Certified correlations of a spin-½ Heisenberg strip with two sites, one triangle and one square per cell

Each cell n ∈ ℤ has spins aₙ and bₙ of length ½ (ħ = 1), and

H = Σₙ [aₙ·bₙ + bₙ·aₙ₊₂ − aₙ·aₙ₊₁ − bₙ·bₙ₊₂].

Bound the mean of O = aₙ·bₙ, averaged over n, in every ground state, and then other correlations.

Bounds, including those on probabilities, are rounded outwards (lower ones down, upper ones up). Widths and probabilities come from the printed bounds.

The spectrum of O runs from −0.75 to 0.25. A matrix-product state of bond dimension χ = 48 has energy at most U = −1.2378 per cell. A ground state of H is a trial state for H + tΣₙO, so if that operator's energy is at least L(t), then t⟨O⟩ ≥ L(t) − U.

For t = 2, that operator is the sum of the translates of

K = 0.25 a₂·b₂ + 2.75 a₃·b₃ + b₁·a₃ − a₂·a₃ − b₁·b₃.

The sectors of K begin at −2.591 for total spin ½, −2.250 for 3/2 and 0.5 for 5/2. So ⟨O⟩ ≥ (−2.591 + 1.2378)/2 ≥ −0.677.

For t = −1, take

K = 0.75 b₁·a₃ + 0.25 b₂·a₄ − a₃·a₄ − b₁·b₃.

The cluster also holds a₂, which this operator leaves free but the sectors count. The sectors of K begin at −1.0191 for total spin 0, −1.0191 for 1, −0.770 for 2 and −0.25 for 3. So ⟨O⟩ ≤ (−1.020 + 1.2378)/(−1) ≤ −0.217.

Averaged over translations, any state's density matrix on the consecutive sites a₁, b₁, a₂, b₂, a₃, b₃, a₄, b₄, a₅, b₅ (written a₁…b₅) has equal marginals on its first and last eight spins. Minimizing the energy over all such matrices, at round values of t picked with hindsight from the optimization below, gives:

t | L(t) | ⟨O⟩
−2 | −0.828 | ≤ −0.204
−1 | −0.968 | ≤ −0.269
−0.5 | −1.112 | ≤ −0.251
0.5 | −1.539 | ≥ −0.603
1 | −1.815 | ≥ −0.578
2 | −2.451 | ≥ −0.607

With t optimized for each side, and shown rounded, the interval closes as follows. Each row rests on separate certificates, which are not printed. Widths are fractions of the operator's spectral range.

best cluster tried of each length, by L(0) | L(0) | best t (lower, upper) | ⟨O⟩ | width | time
b₁…b₃ | −1.391 | 2.0, −1.32 | −0.660 to −0.228 | 43% | 0.05 s
b₁…a₄ | −1.388 | 1.9, −1.32 | −0.657 to −0.228 | 43% | 0.06 s
a₁…a₄ | −1.365 | 1.68, −1.127 | −0.647 to −0.249 | 40% | 0.08 s
a₁…b₄ | −1.365 | 1.68, −1.127 | −0.647 to −0.249 | 40% | 0.1 s
a₁…a₅ | −1.302 | 0.91, −0.82 | −0.577 to −0.272 | 31% | 0.2 s
a₁…b₅ | −1.302 | 0.91, −0.82 | −0.577 to −0.272 | 31% | 0.9 s

Without any U, a₁…b₅ allows −0.75 to 0.25; with U = −0.99999 (χ = 1), −0.715 to −0.088; with U = −1.09 (χ = 2), −0.681 to −0.144; with U = −1.206 (χ = 4), −0.608 to −0.238; with U = −1.227 (χ = 8), −0.588 to −0.260.

The same method bounds other means. The last two columns, from the density matrix that gives L(0) and from the trial state, are uncertified.

operator | spectral range | proved on a₁…b₅ | width | at L(0) | trial state
aₙ·bₙ | 1 | −0.577 to −0.272 | 31% | −0.428 | −0.409
aₙ·aₙ₊₁ | 1 | 0.094 to 0.249 | 16% | 0.214 | 0.203
bₙ·bₙ₊₂ | 1 | 0.186 to 0.25 | 6.4% | 0.232 | 0.217
bₙ·aₙ₊₁ | 1 | −0.388 to −0.089 | 30% | −0.257 | −0.240
bₙ·bₙ₊₁ | 1 | 0.076 to 0.249 | 17% | 0.214 | 0.202
aₙ·bₙ₊₁ | 1 | −0.388 to −0.076 | 31% | −0.265 | −0.212
aₙ·aₙ₊₂ | 1 | 0.172 to 0.25 | 7.8% | 0.232 | 0.216
aₙ·bₙ₊₂ | 1 | −0.388 to −0.127 | 26% | −0.265 | −0.207
aₙ·aₙ₊₃ | 1 | 0.054 to 0.25 | 20% | 0.232 | 0.175

These averages over n have consequences. The spins aₙ and bₙ are entangled for at least some n, as −0.272 < −0.25, the limit for separable states, and form a singlet with mean probability 52.2 to 82.7%.